Delsarte–Yudin and Cohn–Woo three-point bounds for 90 particles on the sphere S¹⁵ with the Riesz repulsion 1/r⁴

N = 90 classical particles lie on the unit sphere in ℝ¹⁶, and r is the chord between two. The energy E sums 1/r⁴ over all 4005 pairs, and E₀ is its minimum.

Bounds are rounded outwards (lower ones down, upper ones up). The percentages that pairs and triples leave or close come from the printed bounds.

With t = x·y = 1 − r²/2, a pair has f(t) = 1/(2 − 2t)². The zonal polynomials of S¹⁵ are P₁ = t, P₂ = (16t² − 1)/15, P₃ = (6t³ − t)/5, P₄ = (120t⁴ − 36t² + 1)/85, … By the addition theorem, each structure factor S_k = 1 + (1/45) Σ_pairs P_k(t) is a sum of squares. For h = Σ c_k P_k,
E = 4050 c₀ − 45 h(1) + Σ_pairs (f − h) + 45 Σ_(k≥1) c_k S_k,
so E₀ ≥ 4050 c₀ − 45 h(1) if h ≤ f and c₁, c₂, … ≥ 0.

Where should h touch f? The uniform moments are ⟨t^j⟩ = 0, 1/16, 0, 1/96, … If S₁ to S_m vanished, a particle's 89 partners would have Σ t^j = 90⟨t^j⟩ − 1 = −1, 37/8, −1, −1/16, … up to j = m. Rule m, the Gauss or Radau quadrature for these sums, puts w partners at each root t of a polynomial. As f's derivatives are nonnegative, its Hermite interpolant there is an h ≤ f. Each has c_k ≥ 0, and proves E₀ ≥ 45 Σ w f. The last column is the rule's own 1 + Σ w P_(m+1)(t), which no real configuration can make negative. All entries are calculated from the unrounded t and w.
m | polynomial | t (w) | f(t) | lower bound | S_(m+1)
1 | 89t + 1 | −0.011 (89) | 0.2445 | 979 | −4.9
2 | (t + 1)(704t − 29) | −1 (4.48), 0.041 (84.52) | 0.06250, 0.2719 | 1046.8 | −4.2
3 | 584t² + 120t − 29 | −0.348 (27.91), 0.143 (61.09) | 0.1376, 0.3401 | 1107.77 | 0.70
At m = 4 the rule needs w = −1.1 at t = −1. Rule 3 has S₅ = 1.5, S₆ = 1.1, S₇ = 0.81, S₈ = 0.98, S₉ = 1.1, and nothing negative up to k = 16, so by duality those degrees add nothing.

For an explicit h of degree 3, round the nodes to −0.35, −0.35, 0.15, 0.15 (doubled where h is tangent). Calculated unrounded and shown to 5 decimals, f's divided differences are
order 0: 0.13717, 0.13717, 0.34602, 0.34602
order 1: 0.20322, 0.41769, 0.81417
order 2: 0.42894, 0.79295
order 3: 0.72801
h = 0.13717 + 0.20322(t + 0.35) + 0.42894(t + 0.35)² + 0.72801(t + 0.35)²(t − 0.15)
= 0.24747 + 0.51622t + 0.82935t² + 0.72801t³
= 0.2993 + 0.63756 P₁ + 0.77751 P₂ + 0.60667 P₃.
Here f − h = (t + 0.35)²(t − 0.15)² f⁽⁴⁾(ξ)/24 ≥ 0, h(1) = 2.32104 and E₀ ≥ 1107.7.

Could real particles follow rule 3? Call its shells A, B. The polynomials ℓ_a = Σ ℓ_ak P_k that are 1 on shell a and 0 on the others are 0.2907 − 2.0376 P₁, 0.7093 + 2.0376 P₁. Sums of their products would be uniform averages, so a pair in shell c, at t, would carry 90 Σ ℓ_ak ℓ_bk P_k(t)/n_k − ℓ_a(1)δ_bc − ℓ_b(1)δ_ac triangles with the other sides a and b, where n_k = 1, 16 counts harmonics. The table uses the unrounded t and ℓ.
ab on c | Gram determinant | count
AA on A | 0.552 | 2.967
AB on A | 0.772 | 23.939
BB on A | 0.824 | 37.155
AA on B | 0.772 | 10.935
AB on B | 0.824 | 16.971
BB on B | 0.945 | 43.123
The counts aren't all integers. About one particle, each of its B partners would see others at azimuthal cosines −0.376 (×16.971), 0.125 (×43.123), so (from the unrounded values) their structure factors on S¹⁴ would start 0, 0, 0.22, 0.91, 1.4, 1.02.

For three distinct particles x, y, z let u = x·y, v = x·z, p = y·z − uv and q = (1 − u²)(1 − v²). The zonal polynomials of the azimuths about x become Q₀ = 1, Q₁ = p, Q₂ = (15p² − q)/14, Q₃ = (17p³ − 3pq)/14, Q₄ = (323p⁴ − 102p²q + 3q²)/224, Q₅ = (399p⁵ − 190p³q + 15pq²)/224, … Averaged over triples, M_k[i, j] = 88⟨u^i v^j Q_k⟩ + ⟨u^(i+j) (1 − u²)^k⟩ is positive semidefinite, by the same addition theorem, and the Gram determinant requires q ≥ p². A semidefinite program adds this up to total degree D, and interval arithmetic verifies its bound.
D | moments | nearest shells t (w) with w > 0.06, uncertified | lower bound | seconds
6 | 22 | −0.35 (27.9), 0.14 (61.1) | no gain | 0.3
8 | 40 | −0.35 (27.9), 0.14 (61.1) | no gain | 0.5
10 | 66 | −0.35 (27.9), 0.14 (61.1) | no gain | 0.7
12 | 101 | −0.35 (27.9), 0.14 (61.1) | no gain | 1.3

The best of 571 numerical descents has, numerically, 90 inequivalent sites, with t from −0.535 to 0.278. Its verified energy gives 1107.77 ≤ E₀ ≤ 1112.60. Random positions average 1274.3, so the correlation energy (the amount that the upper bound saves) is 161.7. Pairs alone leave 3.0% of the correlation energy. Triples close 0% of that at D = 6, 0% at D = 8, 0% at D = 10 and 0% at D = 12, leaving 3.0%.